Band minimum with anisotropic spin–orbit coupling, in a rectangular lattice with plane group pg

A spin-½ particle in the infinite plane has H = p² + 1.5 p₁σy − 0.75 p₂σx + V, where p₁ and p₂ are the components of −i∇ along ∇x and across it (on the side of ∇y), and

V = −0.8 C₁ + 0.5 C₂ − 0.2 C₃
C₁ = cos x
C₂ = sin x sin y
C₃ = sin 2y

The coordinates are the phases bᵢ·r of the cell's reciprocal basis, so ∇² = ∂x² + 2∂y², with energies in units of ħ²b₁²/2m. Reciprocal vectors G = (h, j) have integer entries, and |G|² = h² + 2j². Bound its least energy E₁ over all Bloch vectors.

Bounds are rounded outwards (lower ones down, upper ones up), and squared distances are rounded up. Percentages come from the printed numbers.

Term by term V ≥ −(0.8×1 + 0.5×1 + 0.2×1) = −1.5, and subdividing the cell proves V ≥ v = −1.09. First bound E₀, the least energy of p² + V, whose eigenfunction is positive and so fully symmetric.

function | t = p² | mean square
f₁ = 1 | 0 | 1
f₂ = cos x | 1 | 1/2
f₃ = sin x sin y | 3 | 1/4
f₄ = cos 2x | 4 | 1/2
f₅ = sin 2x sin y | 6 | 1/4
f₆ = sin 2y | 8 | 1/2
f₇ = cos x sin 2y | 9 | 1/4

C₁f₁ = f₂
C₂f₁ = f₃
C₃f₁ = f₆
Vf₁ = −0.8 f₂ + 0.5 f₃ − 0.2 f₆
C₁f₂ = (1/2) f₁ + (1/2) f₄
C₂f₂ = (1/2) f₅
C₃f₂ = f₇
Vf₂ = −0.4 f₁ − 0.4 f₄ + 0.25 f₅ − 0.2 f₇

Orthogonal to f₁ and f₂, p² + V ≥ t + v ≥ 3 − 1.09 = 1.91. So E = −0.291 is a lower bound if the Schur complement of p² + V − E on f₁ and f₂ is nonnegative. Each other function lowers that by at most the product of its couplings over t + v − E, which leaves [[a, b], [b, c]], with
a = 0.291 − 0.0625/2.201 − 0.02/7.201 ≥ 0.2598
c = 0.6455 − 0.08/3.201 − 0.015625/5.201 − 0.01/8.201 ≥ 0.6162
b = −0.4
As a > 0 and ac ≥ b², E₀ ≥ −0.291. From above, f₁ + u f₂ has energy (−0.8 u + 0.5 u²)/(1 + 0.5 u²), and u = 0.64 gives E₀ ≤ −0.254. More functions give −0.2805 ≤ E₀ ≤ −0.2804.

Without V the least energy is min [p² − 1.5 |p|] = −0.5625, so E₁ ≥ −1.653. Multiplying the minimizing spinor plane wave by that eigenfunction gives E₁ ≤ E₀ − 0.5625 ≤ −0.842. Completing squares, H = (p₁ + 0.75σy)² + (p₂ − 0.375σx)² − 0.703125 + V. A gauge field, even a matrix one, can't bring the kinetic energy below that of the spinor's modulus, so this diamagnetic inequality gives E₁ ≥ E₀ − 0.703125 ≥ −0.984. Or give a share s of p² to the spin terms and the rest to V, and add the two parts' least energies. These rows include the best of s = 0.1, 0.2, …, 0.9:

s | spin part ≥ | lattice part ≥ | E₁ ≥
0.6 | −0.938 | −0.463 | −1.401
0.8 | −0.704 | −0.581 | −1.285

V's symmetries, with the spin turned to match, and time reversal leave 1/4 of the zone, a quadrilateral with corners Γ = (0, 0), X = (1/2, 0), Y = (0, 1/2) and S = (1/2, 1/2). Keep 86 spinor waves, and use H ≥ p² − 1.5 |p| − 1.09 on the rest, with |p| ≥ |G| − max |k|, in a Schur complement at energy 0.8, to get a lower matrix. Cut the domain into cells, and let μ be the lower matrix's least eigenvalue at k, which is at most the lowest band there. For any point c, μ − |k − c|² is concave in k, so its least value at the corners bounds the whole cell. With rounded entries, eight triangles give E₁ ≥ −0.872:

corners | μ there | c | squared distance to c | least difference
Γ, Y, (1/4, 1/4) | −0.824, −0.606, −0.818 | (0.08, 0.14) | 0.046, 0.266, 0.054 | −0.872
Γ, (1/4, 0), (1/8, 1/8) | −0.824, −0.845, −0.844 | (0.17, 0.05) | 0.034, 0.012, 0.014 | −0.858
(1/8, 1/8), (1/4, 0), (1/4, 1/4) | −0.844, −0.845, −0.818 | (0.25, 0.1) | 0.017, 0.020, 0.045 | −0.865
(1/4, 0), (3/8, 1/8), (1/4, 1/4) | −0.845, −0.848, −0.818 | (0.25, 0.1) | 0.020, 0.017, 0.045 | −0.865
(1/4, 0), X, (3/8, 1/8) | −0.845, −0.824, −0.848 | (0.33, 0.06) | 0.014, 0.037, 0.011 | −0.861
(1/4, 1/4), Y, S | −0.818, −0.606, −0.619 | (1/4, 1/4) | 0, 0.188, 0.188 | −0.818
(1/4, 1/4), X, (1/2, 1/4) | −0.818, −0.824, −0.821 | (0.38, 0.12) | 0.051, 0.044, 0.049 | −0.870
(1/4, 1/4), (1/2, 1/4), S | −0.818, −0.821, −0.619 | (0.38, 0.25) | 0.017, 0.015, 0.140 | −0.836

Ritz's value at about (0.277, 0.098), found by the bisection below, gives E₁ ≤ −0.848672. The slack is the distance to the best upper bound, as a share of E₀ − E₁ ≈ 0.568. Now bisect the worst cell repeatedly, each half keeping its parent's bound if that is better. Here the corner values and distances aren't rounded.

method | E₁ ≥ | slack | time
diamagnetic | −0.984 | 24% | –
sharing, s = 0.8 | −1.285 | 77% | –
two triangles | −0.930 | 14% | 16 ms
eight triangles | −0.870 | 3.8% | 90 ms
30 triangles | −0.8507 | 0.36% | 0.4 s
120 triangles | −0.848687 | 0.0026% | 1.5 s

So −0.848687 ≤ E₁ ≤ −0.848672. At Γ the band is at least −0.824, so the minimum isn't there. The spin terms gain between 1.01 and 1.02 times what they do without V. At other couplings:

spin–orbit terms times | E₀ − E₁ | without V | a near-best k
0.5 | [0.151, 0.152] | 0.141 | (0.50, 0.10)
1 | [0.568, 0.569] | 0.563 | (0.28, 0.10)
1.5 | [1.268, 1.269] | 1.266 | (0.13, 0)